Exactly solvable pieces for the spin-1/2 Heisenberg model on a bond-depleted body-centred cubic lattice, J = (1, 1/2, 1/3, 1/2)

Spins 1/2 sit on an infinite body-centred cubic lattice with 3/8 of its bonds removed. Its 3D cell has four sites (A1, A2, B1, B2), and A2(1,0,0) is A2 shifted by (1,0,0) cells. Each cell's ten bonds form four symmetry classes:
class 1, J₁ = 1: A1–A2(1,0,0), A1–A2(1,−1,0) (making chains)
class 2, J₂ = 1/2: A1–A2, A1–A2(0,−1,0) (making chains)
class 3, J₃ = 1/3: B1–B2, B1–B2(−1,0,0) (making chains)
class 4, J₄ = 1/2: A1–B1, A1–B2(−1,0,1), A2–B1(0,1,1), A2–B2 (making chains)
H = Σ J Sᵢ·Sⱼ counts each bond once, with ħ = 1. Bound the ground-state energy per site, e.

Decimal bounds are rounded outwards (lower ones down, upper ones up). Gaps and percentages come from the printed numbers.

Let cₖ be the mean of ⟨S·S⟩ over class k. The classes have 1/2, 1/2, 1/2 and 1 bonds per site, so e = (1/2)c₁ + (1/4)c₂ + (1/6)c₃ + (1/2)c₄. An operator inequality on a small piece, averaged over its symmetry copies, constrains c₁, c₂, c₃ and c₄ in any state. Minimizing e under such constraints gives a lower bound. A piece's sites are numbered as listed, and a sum of spins shares its letter with its quantum number.

Single bonds allow −3/4 ≤ c₁, c₂, c₃, c₄ ≤ 1/4, so e ≥ −17/16, with the optimum c = (−3/4, −3/4, −3/4, −3/4).

Stars.
(a) On the four-arm star {A1, A2, A2(1,0,0), A2(0,−1,0), A2(1,−1,0)}, K = S₂+S₃+S₄+S₅ and T = S₁+K give S₁·K = (1/2)T(T+1) − (1/2)K(K+1) − 3/8, with minimum −3/2 at (K, T) = (2, 3/2) (next −1 at (1, 1/2), then 0 at (0, 1/2)). Its bonds 1–3, 1–5 (class 1) and 1–2, 1–4 (class 2) give 2c₁ + 2c₂ ≥ −3/2, which the last optimum's −3 violates.
(b) The four-arm star {A1, B1, A2(1,0,0), A2(1,−1,0), B2(−1,0,1)} has the levels of (a). Its bonds 1–3, 1–4 (class 1) and 1–2, 1–5 (class 4) give 2c₁ + 2c₄ ≥ −3/2, which the last optimum's −3 violates.
(c) The four-arm star {B1, A1, B2, B2(−1,0,0), A2(0,−1,−1)} has the levels of (a). Its bonds 1–3, 1–4 (class 3) and 1–2, 1–5 (class 4) give 2c₃ + 2c₄ ≥ −3/2, which the last optimum's −3 violates.
(d) On the six-arm star {A1, A2, B1, A2(1,0,0), A2(0,−1,0), A2(1,−1,0), B2(−1,0,1)}, K = S₂+…+S₇ and T = S₁+K give S₁·K = (1/2)T(T+1) − (1/2)K(K+1) − 3/8, with minimum −2 at (K, T) = (3, 5/2) (next −3/2 at (2, 3/2), then −1 at (1, 1/2)). Its bonds 1–4, 1–6 (class 1), 1–2, 1–5 (class 2) and 1–3, 1–7 (class 4) give 2c₁ + 2c₂ + 2c₄ ≥ −2, which the last optimum's −9/2 violates.
By (a), (b), (c) and (d), e = (1/12)(2c₁ + 2c₂) + (1/8)(2c₁ + 2c₄) + (1/12)(2c₃ + 2c₄) + (1/24)(2c₁ + 2c₂ + 2c₄) ≥ −1/8 − 3/16 − 1/8 − 1/12 = −25/48, now at c = (−1/2, −1/4, −1/2, −1/4).

Complete multipartite pieces.
(e) On the square {A1, B2, A2, B1} (opposite corners first), K = S₁+S₂, L = S₃+S₄ and T = K+L give K·L = (1/2)T(T+1) − (1/2)L(L+1) − (1/2)K(K+1), with minimum −2 at (K, L, T) = (1, 1, 0) (next −1 at (1, 1, 1)). Its bonds 1–3 (class 2), 2–4 (class 3) and 1–4, 2–3 (class 4) give c₂ + c₃ + 2c₄ ≥ −2, which the last optimum's −5/4 satisfies.
They gain nothing, as c = (−1/2, −1/4, −1/2, −1/4) still satisfies both inequalities kept for these pieces. The other is 2c₁ + 2c₂ ≥ −2, from equal weights on the square {A1, A1(1,0,0), A2(1,0,0), A2(1,−1,0)} (opposite corners first).

Trial states give upper bounds.
Put A2 and B1 down and A1 and B2 up, reversing with each step along the third axis. Then 2 of 2, 2 of 2, 2 of 2 and 4 of 4 bonds are antiparallel, so c = (−1/4, −1/4, −1/4, −1/4) and e ≤ −17/48 < −0.3541.
On each antiparallel bond, with i up and j down, now apply exp(−2iθ SˣᵢSʸⱼ), and write s = sin θ, u = cos θ. These gates commute, and a partner of spin S shortens a site's mean spin by u^(2S). Summing 2S over a site's partners gives m = 6 (A1, A2) and 4 (B1, B2). With g = uᵐ⁻¹, a gated bond's ⟨S·S⟩ is multiplied by gᵢgⱼ + s(gᵢ + gⱼ):
  c₁ = −(1/4)u¹⁰ − (1/2)su⁵
  c₂ = −(1/4)u¹⁰ − (1/2)su⁵
  c₃ = −(1/4)u⁶ − (1/2)su³
  c₄ = −(1/4)u⁸ − (1/4)su³ − (1/4)su⁵
At s = 0.2, c ≈ (−0.29414, −0.29414, −0.31524, −0.30452) and e ≤ −0.4254.

Each row keeps the pieces above it, except in the last column. Gaps run from the exact fractions above to the −0.4254 of the gated state, relative to its magnitude.
pieces added | inequalities kept for these pieces (the strongest for each left side) | e ≥ | gap | e ≥ from these and single bonds
single bonds | 8 | −1.0625 | 150% | −1.0625
stars | 20 | −0.5209 | 22% | −0.5209
complete multipartite pieces | 2 | −0.5209 | 22% | −0.8542
The last column also rests on:
  for complete multipartite pieces, e = (5/12)c₁ + (1/6)c₄ + (1/6)(c₂ + c₃ + 2c₄) + (1/24)(2c₁ + 2c₂) ≥ −5/16 − 1/8 − 1/3 − 1/12 = −41/48
Of the inequalities kept in all rows together, 16 aren't printed above, as no bound in the table needs them.

So −0.5209 ≤ e ≤ −0.4254. The gated state leaves slack 0.3234 in (a), 0.3027 in (b), 0.2605 in (c) and 0.2144 in (d). Multiplied by 1/12, 1/8, 1/12 and 1/24, that is 28%, 40%, 23% and 9% of the gap of 0.0955. With e ≤ −0.4254, single bonds and the lettered inequalities force c₁ ≤ 0.049; c₂ ≥ −0.632; c₃ ≤ 0.073; c₄ ≤ 0.150.

Varying J₄ alone also uses:
  2c₄ ≥ −1, from equal weights on the two-arm star {A1, B1, B2(−1,0,1)}
  2c₃ ≥ −1, from equal weights on the two-arm star {B1, B2, B2(−1,0,0)}
  2c₁ + c₂ ≥ −5/4, from equal weights on the three-arm star {A1, A2, A2(1,0,0), A2(1,−1,0)}
The bound is then a broken line:
J₄ | optimal c | e ≥
0 to 2/3 | (−1/2, −1/4, −1/2, −1/4) | −19/48 − (1/4)J₄
2/3 to 2 | (−1/4, −1/4, −1/4, −1/2) | −11/48 − (1/2)J₄